Three proposed lower bounds for 8 electrons (5 up, 3 down) in a 3D trap

In the 3D continuum and in oscillator units, 8 electrons (5 up, 3 down) have H = Σ (pᵢ² + rᵢ²)/2 + Σ 3/(4rᵢⱼ), with 28 pairs. E is the lowest energy.
Test these claims.
(a) Use 1/r ≥ 3/(2·2.6) − r²/(2·2.6³). An antisymmetric state of 8 fermions needs 11 quanta, so E ≥ 3/2 + (43/2)·√(1 − 6/2.6³) + 31.5/2.6.
(b) Add a neutralizing ball of radius 2.6. The field's energy is positive, so Σ 1/rᵢⱼ ≥ 0.9·8²/2.6 − Σ rᵢⱼ²/(2·2.6³), and E ≥ 3/2 + (35/2)·√(1 − 6/2.6³) + 43.2/2.6.
(c) Use 1/r ≥ 3/(2·2.6) − r²/(2·2.6³) and Σ rᵢⱼ² ≤ 8Σ rᵢ², then fill the softened oscillator: E ≥ 19·√(1 − 6/2.6³) + 31.5/2.6.

Final and intermediate bounds are rounded outwards (lower ones down, upper ones up), with their coefficients rounded in the safe direction. Gaps come from the printed bounds.

1. A determinant. Fill the unit oscillator's orbitals, labelled by Cartesian quanta: (0,0,0) (1,0,0) (0,1,0) (0,0,1) (1,0,1) for spin up; (0,0,0) (1,0,0) (0,1,0) for spin down. The pair distribution follows from the form factors ⟨a|e^(ik·r)|b⟩, quoted without e^(−x/2), where x = k²/2. Each mode contributes the Laguerre polynomial Lₙ(y) on the diagonal, and the squared modulus (m!/n!)y^(n−m)[Lₘ^(n−m)(y)]² between m < n quanta, with y half the square of that component of k. The squared form factors between different orbitals average to x/3 for (0,0,0)(1,0,0), (0,0,0)(0,1,0), (0,0,0)(0,0,1); x²/15 for (0,0,0)(1,0,1), (1,0,0)(0,1,0), (1,0,0)(0,0,1), (0,1,0)(0,0,1); x/3 − 2x²/15 + x³/35 for (1,0,0)(1,0,1), (0,0,1)(1,0,1); x³/105 for (0,1,0)(1,0,1).
Averaged over directions, the square of the diagonal form factors' sum is 64 − 112x/3 + 6.6x² − 34x³/105 + x⁴/105.
Exchange removes the sum of all squared moduli, 5 + 19x²/15 + 2x³/105 + x⁴/105 (spin up) and 3 + 8x²/15 (spin down).
Halving the rest, Σ⟨e^(ik·rᵢⱼ)⟩ = (28 − 56x/3 + 2.4x² − 6x³/35)e^(−x). By Fourier transformation, xʲe^(−x) adds to ⟨rˢ⟩ the Gaussian's value times (−s/2)(1 − s/2)…(j − 1 − s/2).
In Σ⟨1/rᵢⱼ⟩ the powers of x count as 1, 1/2, 3/4, 15/8 times √(2/π), which gives (28 − 28/3 + 1.8 − 9/28)·√(2/π) ≤ 16.074.
No particle can lose a quantum, so the centre of mass is in its ground state, and the relative motion has the oscillator energy 7 + 21/2 = 35/2, half of it kinetic.

2. The upper bound. Stretching only the relative coordinates by t gives ⟨H⟩ ≤ 3/2 + 35/(4t²) + 35t²/4 + 12.056/t. At t = 1.16, E ≤ 30.17.

3. A bound that holds. 1/r is convex in r², so 1/r ≥ 3/(2d) − r²/(2d³) for any d > 0, which leaves a solvable oscillator. The sum of rᵢⱼ² is the particle number times the sum of squared distances from the centre of mass, so only the relative modes soften, to a frequency Ω. Here Ω² = 1 − 6/d³ and the constant is 31.5/d. Filling shells, the relative modes give at least (35/2)Ω. At and near the optimized d:
d = 2.3: Ω = √(1 − 6/2.3³) ≥ 0.7119 and E ≥ 3/2 + (35/2)·0.7119 + 31.5/2.3 ≥ 27.65
d = 2.5: Ω = √(1 − 6/2.5³) ≥ 0.7848 and E ≥ 3/2 + (35/2)·0.7848 + 31.5/2.5 ≥ 27.83
d = 3.1: Ω = √(1 − 6/3.1³) ≥ 0.8936 and E ≥ 3/2 + (35/2)·0.8936 + 31.5/3.1 ≥ 27.29

4. The claims.
(a) comes to 31.06 (rounded down), and is false: the trial state lies at least 0.89 below it. The spatial function is antisymmetric only within the 5 up and the 3 down, which needs seven quanta.
(b) comes to 32.31 (rounded down), and is false: the trial state lies at least 2.14 below it. The field's energy includes each electron's own, which has to be made finite by smearing and then subtracted. With balls, that takes off at least 0.9·8^(4/3)/2.6.
(c) comes to 27.53 (rounded down), and is sound. It softens the centre of mass too, which step 3 avoids.

Result: 27.83 ≤ E ≤ 30.17. Relative to the trial energy's rise above the free level, 30.17 − 19 = 11.17, the gaps are 20.9% (tangent) and 23.6% (claim (c)).